Two bosons and an impurity in a one-dimensional trap

Two identical bosons A of mass 1 and an atom B of mass 4 move on a continuous line, each in a harmonic trap with ħ = ω = 1. Pairs repel by gδ(x − x′), with g(AA) = 1 and g(AB) = 3. E is the second level of odd parity of the internal motion, without the centre of mass's ½.

Bounds are rounded outwards (lower ones down, upper ones up). Gaps come from the printed numbers.

In mass-scaled coordinates this is a plane oscillator, where a pair of reduced mass μ makes a δ line of strength γ = g√μ: 1√(1/2) = 0.70711 for AA and 3√(4/5) = 2.6833 for AB. Each ordering fills a wedge of angle φ, with cos²φ = (1/2) × (4/5)/1² = 2/5 (50.768°) for AAB and cos²φ = (4/5) × (4/5)/4² = 1/25 (78.463°) for ABA. Free levels are 2, 4, 4, 6, 6, 6, 8, 8, …, and hard cores on all three pairs give 1 + 360°/78.463° in ABA, so 4 ≤ E ≤ 5.589.

In the free states with (3, 0) and (1, 2) quanta along and across AA, √π V = 0.70711 × [[1, 0], [0, 1/2]] + 2 × 2.6833 × [[7/25, 0], [0, 14/25]] ≈ [[2.210, 0], [0, 3.359]], with eigenvalues 2.210 and 3.359, so first order estimates 4 + 2.210/√π = 5.247.

Weinstein weakens each line by letting it act on only n Hermite modes. With G their free resolvent, each negative eigenvalue of 1/γ + G(ε) is a level lifted above ε. Take ε = 4.13 and the mode x exp(−x²/2), which leaves 2.63 for the motion across. On one line G = Γ(−1.065)/2Γ(−0.565) = −2.0879. Between lines whose directions differ by θ, √π G = Σⱼ C(2j, j) 4⁻ʲ cos²ʲ⁻¹θ (cos²θ − 2j sin²θ)/(2j + 2 − ε):
AA and AB, θ = 50.768°: √(2/5) × [−1/2.13 + (2/5)/0.13 − (3/10)/1.87 − (4/25)/3.87 − (77/1000)/5.87 + …], so the whole series gives G = 0.8512
AB and the other AB, θ = 180° − 78.463°: −√(1/25) × [−1/2.13 + (47/50)/0.13 − (57/1000)/1.87 − 0.00286/3.87 − 0.000134/5.87 + …], so G = −0.7594.
On AA and the normalized sum of the AB modes (whose coupling to AA gains √2), 1/γ + G = [[1.4142 − 2.0879, 1.2038], [1.2038, 0.3727 − 2.0879 − 0.7594]], with eigenvalues −3.08 and −0.071. Of three free levels under 4.13, one can stay, so E ≥ 4.13. At 4.18, [[−0.061, 0.775], [0.775, −1.636]] lifts one of three, too few.

Rayleigh–Ritz with polynomials in each wedge's polar coordinates gives upper bounds. Gaps are relative to the shift from 4, about 0.833.
n | trial functions | lower | upper | gap | time
1 | hard cores | 4.13 | 5.59 | 175% | 40 ms
2 | 12 | 4.80 | 5.38 | 70% | 40 ms
4 | 40 | 4.8314 | 4.8327 | 0.16% | 60 ms
8 | 84 | 4.83246 | 4.83259 | 0.016% | 80 ms
16 | 180 | 4.832567 | 4.832585 | 0.0022% | 0.15 s
32 | 288 | 4.8325818 | 4.8325846 | 0.00034% | 0.33 s
So 4.8325818 ≤ E ≤ 4.8325846. Eight modes give 4.451 without AA (whose trial ⟨V⟩ is 0.298) and 4.187 without AB (whose trial ⟨V⟩ is 0.246).

The same methods enclose the other low levels of this symmetry.
level | free | bounds (lower at n = 8) | all cores hard
lowest | 2 | [2.926896, 2.926932] | 1 + 180°/50.768° ≈ 4.546 in AAB
third | 4 | [5.014629, 5.014635] | 3 + 180°/50.768° ≈ 6.546 in AAB
fourth | 6 | [6.348176, 6.348178] | 3 + 360°/78.463° ≈ 7.588 in ABA
fifth | 6 | [6.76865, 6.76893] | 1 + 360°/50.768° ≈ 8.091 in AAB
sixth | 6 | [6.973843, 6.973860] | 5 + 180°/50.768° ≈ 8.546 in AAB

Scaling all couplings:
g(AA), g(AB) | lower at n = 16 | upper
0.1, 0.3 | 4.1195021 | 4.1195022
0.5, 1.5 | 4.5033020 | 4.5033065
2, 6 | 5.237580 | 5.237613
10, 30 | 5.5259069 | 5.5259070